Temple and Lehmann bounds for the Debye-screened Cornell potential for bottomonium in the p wave

In the continuum in three dimensions, H = −0.2∇² + V(r), in GeV and GeV⁻¹, for two quarks of mass 5, with V(r) = −0.5e^(−0.2r)/r + (1 − e^(−0.2r)). Bound the lowest level E with ℓ = 1, using N-term polynomials in r times r² e^(−1.25r) or in r² times r² e^(−0.25r²) as reduced radial functions. Errors are relative to the binding energy below V(∞) = 1.

Bounds are rounded outwards (lower ones down, upper ones up), and Temple's parameter ρ is rounded down. Errors and the gap come from the printed numbers.

Temple's bound, E ≥ ⟨H⟩ − σ²/(ρ − ⟨H⟩) with σ² = ⟨H²⟩ − ⟨H⟩², follows from (H − E)(H − ρ) ≥ 0. It needs a ρ above ⟨H⟩ and no higher than the rest of this sector's spectrum. Interval arithmetic shows V ≥ 0.7959 − 1.314/r. That Coulomb potential, a constant plus 0.2[−b/r] with b = 6.57, adds 0.2[−b²/(2n + 4)²] to that constant for n nodes. It therefore has its second level at 0.7959 + 0.2[−(6.57/6)²] ≈ 0.5561, so take ρ = 0.55. For reference, node counting gives 0.394330629 < E < 0.394330631. The tables give the N-term Ritz upper bound, that state's variance and Temple bound, and Lehmann's lower bound. Brackets give errors from the middle of the node count's interval.

For u = r² e^(−1.25r), Hu/u = 1/r + 0.6875 − 0.5e^(−0.2r)/r − e^(−0.2r). ⟨1/r⟩ = 5/8 = 0.625, ⟨e^(−0.2r)/r⟩ = 1953125/4251528 ≈ 0.459394 and ⟨e^(−0.2r)⟩ = 9765625/14348907 ≈ 0.680583, so ⟨H⟩ ≈ 0.402220. The square is 1/r² + 1.375/r + 0.47265625 − e^(−0.2r)/r² − 2.6875e^(−0.2r)/r − 1.375e^(−0.2r) + 0.25e^(−0.4r)/r² + e^(−0.4r)/r + e^(−0.4r), so ⟨H²⟩ ≈ 0.520833 + 0.859375 + 0.472656 − 0.413454 − 1.234620 − 0.935802 + 0.083419 + 0.345182 + 0.476113 ≈ 0.173702 and σ² ≈ 0.011921. Temple subtracts 0.011921/0.14778 ≈ 0.08067.
With u normalized and ru added, the matrices of 1, H and H² are S ≈ [[1, 2], [2, 4.8]], H ≈ [[0.40222, 0.774369], [0.774369, 2.06908]] and G ≈ [[0.173702, 0.280768], [0.280768, 0.952413]]. From the unrounded entries, Ritz's equation is λ² − 1.12782λ + 0.290720 ≈ 0. Lehmann's bound, the best Temple bound in the span, is the root below ρ of det(G − ρH − λ(H − ρS)), here λ² − 1.84479λ + 0.565244 ≈ 0.
N | Ritz | its σ² | its Temple bound | Lehmann
1 | 0.4023 (1.3%) | 0.0119 | 0.321 (12%) | 0.321 (12%)
2 | 0.3988 (0.74%) | 0.00457 | 0.368 (4.3%) | 0.3880 (1.0%)
3 | 0.394486 (0.026%) | 0.0000990 | 0.39384 (0.081%) | 0.39387 (0.076%)
4 | 0.394382 (0.0085%) | 0.000196 | 0.3931 (0.20%) | 0.39388 (0.074%)
6 | 0.39433158 (0.00016%) | 1.14×10⁻⁶ | 0.3943242 (0.0011%) | 0.3943270 (0.00060%)
8 | 0.394330693 (0.000010%) | 4.06×10⁻⁷ | 0.3943280 (0.00043%) | 0.39432988 (0.00012%)
At N = 8 (60 ms), the Ritz state's innermost 1% of probability carries 79% of σ², and its outermost 1% carries 4%. The node count's ρ = 0.639 would take Lehmann's bound to 0.39433020 (0.000071%).

For u = r² e^(−0.25r²), Hu/u = 1.5 − 0.05r² − 0.5e^(−0.2r)/r − e^(−0.2r). ⟨r²⟩ = 5, ⟨e^(−0.2r)/r⟩ ≈ 0.36857630 and ⟨e^(−0.2r)⟩ ≈ 0.65952663, so ⟨H⟩ ≈ 0.4061852. The square is 2.25 − 0.15r² + 0.0025r⁴ − 1.5e^(−0.2r)/r − 3e^(−0.2r) + 0.05r e^(−0.2r) + 0.1r²e^(−0.2r) + 0.25e^(−0.4r)/r² + e^(−0.4r)/r + e^(−0.4r), so ⟨H²⟩ ≈ 2.25000000 − 0.75000000 + 0.08750000 − 0.55286445 − 1.97857989 + 0.06711999 + 0.30291532 + 0.04557077 + 0.25992865 + 0.44287775 ≈ 0.1744681 and σ² ≈ 0.0094817. Temple subtracts 0.0094817/0.14381 ≈ 0.06593.
Adding r²u gives S ≈ [[1, 5], [5, 35]], H ≈ [[0.406185, 2.04965], [2.04965, 17.3114]] and G ≈ [[0.174468, 0.88044], [0.88044, 9.51883]]. From the unrounded entries, Ritz's equation is λ² − 1.10314λ + 0.283057 ≈ 0. Lehmann's is λ² − 1.18369λ + 0.287330 ≈ 0.
N | Ritz | its σ² | its Temple bound | Lehmann
1 | 0.407 (2.1%) | 0.00948 | 0.340 (9.0%) | 0.340 (9.0%)
2 | 0.407 (2.1%) | 0.00961 | 0.339 (9.1%) | 0.340 (9.0%)
3 | 0.39754 (0.53%) | 0.00542 | 0.361 (5.5%) | 0.368 (4.3%)
4 | 0.3970 (0.44%) | 0.00494 | 0.364 (5.0%) | 0.369 (4.2%)
6 | 0.3954 (0.18%) | 0.00324 | 0.374 (3.4%) | 0.377 (2.9%)
8 | 0.39488 (0.091%) | 0.00235 | 0.379 (2.5%) | 0.381 (2.2%)
At N = 8 (1.3 s), the Ritz state's innermost 1% of probability carries 71% of σ², and its outermost 1% carries 3%.

With ρ = 0.55, the tables give at best 0.39432988 ≤ E ≤ 0.394330693, a gap of 0.00013%.